Anisotropic Rabi model: bounds on ⟨a†a⟩

A doublet (σz = ±1, σ₊ = σ₋† = |↑⟩⟨↓|) couples to an untruncated oscillator a. In units of a's quantum,
H = a†a + 0.25σz + 0.6(aσ₊ + a†σ₋) + 0.2(a†σ₊ + aσ₋).
Enclose ⟨a†a⟩ in the lowest of the states that H connects to |0,↓⟩ (no quanta).

Bounds are rounded outwards (lower ones down, upper ones up), and pivots are rounded down. Widths come from the printed numbers.

aσ₊ annihilates |0,↓⟩, and a†σ₊ and a†σ₋ alternately generate |0,↓⟩, |1,↑⟩, |2,↓⟩, |3,↑⟩, |4,↓⟩, …. In this chain d(n) = ⟨n|H|n⟩ and β(n) = ⟨n−1|H|n⟩², counting sites from 0.
|2j,↓⟩: d(2j) = 2j − 0.25, β(2j) = 0.36(2j).
|2j+1,↑⟩: d(2j+1) = (2j+1) + 0.25 = 2j + 1.25, β(2j+1) = 0.04(2j+1).
Thus d = −0.25, 1.25, 1.75, 3.25, 3.75, 5.25, 5.75, 7.25, … and β = 0, 0.04, 0.72, 0.12, 1.44, 0.2, 2.16, 0.28, ….

The lowest state is a trial state for H + εa†a, whose lowest level therefore obeys E(ε) ≤ E(0) + ε⟨a†a⟩. So E(0) is needed from above, and E(±ε) from below. The state ψ = (100, −17, 7, −1) has Σψ² = 10339 and Σdψ² = −2500 + 361.25 + 85.75 + 3.25 = −2049.75, and the links subtract 2(1700√0.04 + 119√0.72 + 7√0.12) ≥ 886.7, so ⟨H⟩ ≤ (−2049.75 − 886.7)/10339 ≤ −0.284. Its own value of a†a, (289 + 98 + 3)/10339 ≈ 0.0377, is no bound.

For ε = 0.05, d(2j) = 2.1j − 0.25 and d(2j+1) = 2.1j + 1.3. For any weight q > 0, a link can lower the energy by at most qψ(n)² + (β/q)ψ(n−1)², by a completed square. So H ≥ diag R, with R(n) = d(n) − q(n) − β(n+1)/q(n+1) and q(0) = 0. The weights q(2j) = 0.8(2j) and q(2j+1) = 0.8(2j+1) give
R(2j) = 2.1j − 0.25 − 0.8(2j) − 0.05 = 0.5j − 0.3,
R(2j+1) = 2.1j + 1.3 − 0.8(2j+1) − 0.45 = 0.5j + 0.05.
Beyond site 3, R(n) ≥ R(4) = 0.7 ≥ x = −0.2824, so there the pivots of H − x, eliminated inwards by p(n) = d(n) − x − β(n+1)/p(n+1), are at least q(n). From q(4) = 3.2, rounding down:
p(3): 3.6824 − 1.44/3.2 → 3.2324
p(2): 2.1324 − 0.12/3.2324 → 2.0952
p(1): 1.5824 − 0.72/2.0952 → 1.2387
p(0): 0.0324 − 0.04/1.2387 → 0.0001
All are positive, so E(0.05) ≥ −0.2824.

For ε = −0.05, d(2j) = 1.9j − 0.25 and d(2j+1) = 1.9j + 1.2. The same q gives R(2j) = 0.3j − 0.3 and R(2j+1) = 0.3j − 0.05. Beyond site 3, R(n) ≥ R(4) = 0.3 ≥ x = −0.2863, and from q(4) = 3.2:
p(3): 3.3863 − 1.44/3.2 → 2.9363
p(2): 1.9363 − 0.12/2.9363 → 1.8954
p(1): 1.4863 − 0.72/1.8954 → 1.1064
p(0): 0.0363 − 0.04/1.1064 → 0.0001
So E(−0.05) ≥ −0.2863.

Hence ⟨a†a⟩ ≥ (−0.2824 + 0.284)/0.05 = 0.032 and ⟨a†a⟩ ≤ (−0.284 + 0.2863)/0.05 = 0.046. With more digits in the energies, and ⟨a†a⟩ ≈ 0.0384 as the scale:
last site kept | ε | lower | upper | width/⟨a†a⟩
1 | ±0.1 | −0.08 | 0.15 | 6.0
1 | ±0.01 | −1.03 | 1.10 | 55
1 | ±0.001 | −10.6 | 10.7 | 555
3 | ±0.1 | 0.033 | 0.045 | 0.31
3 | ±0.01 | 0.0354 | 0.0415 | 0.16
3 | ±0.001 | 0.013 | 0.064 | 1.3
6 | ±0.1 | 0.033 | 0.045 | 0.31
6 | ±0.01 | 0.0379 | 0.0390 | 0.029
6 | ±0.001 | 0.03838 | 0.03849 | 0.0029

The curvature −E″(0) ≈ 0.10 adds about 0.10|ε| to the width at small ε, while errors in the energies are divided by |ε|. From the row with last site 6 and ε = ±0.001, 0.03838 ≤ ⟨a†a⟩ ≤ 0.03849.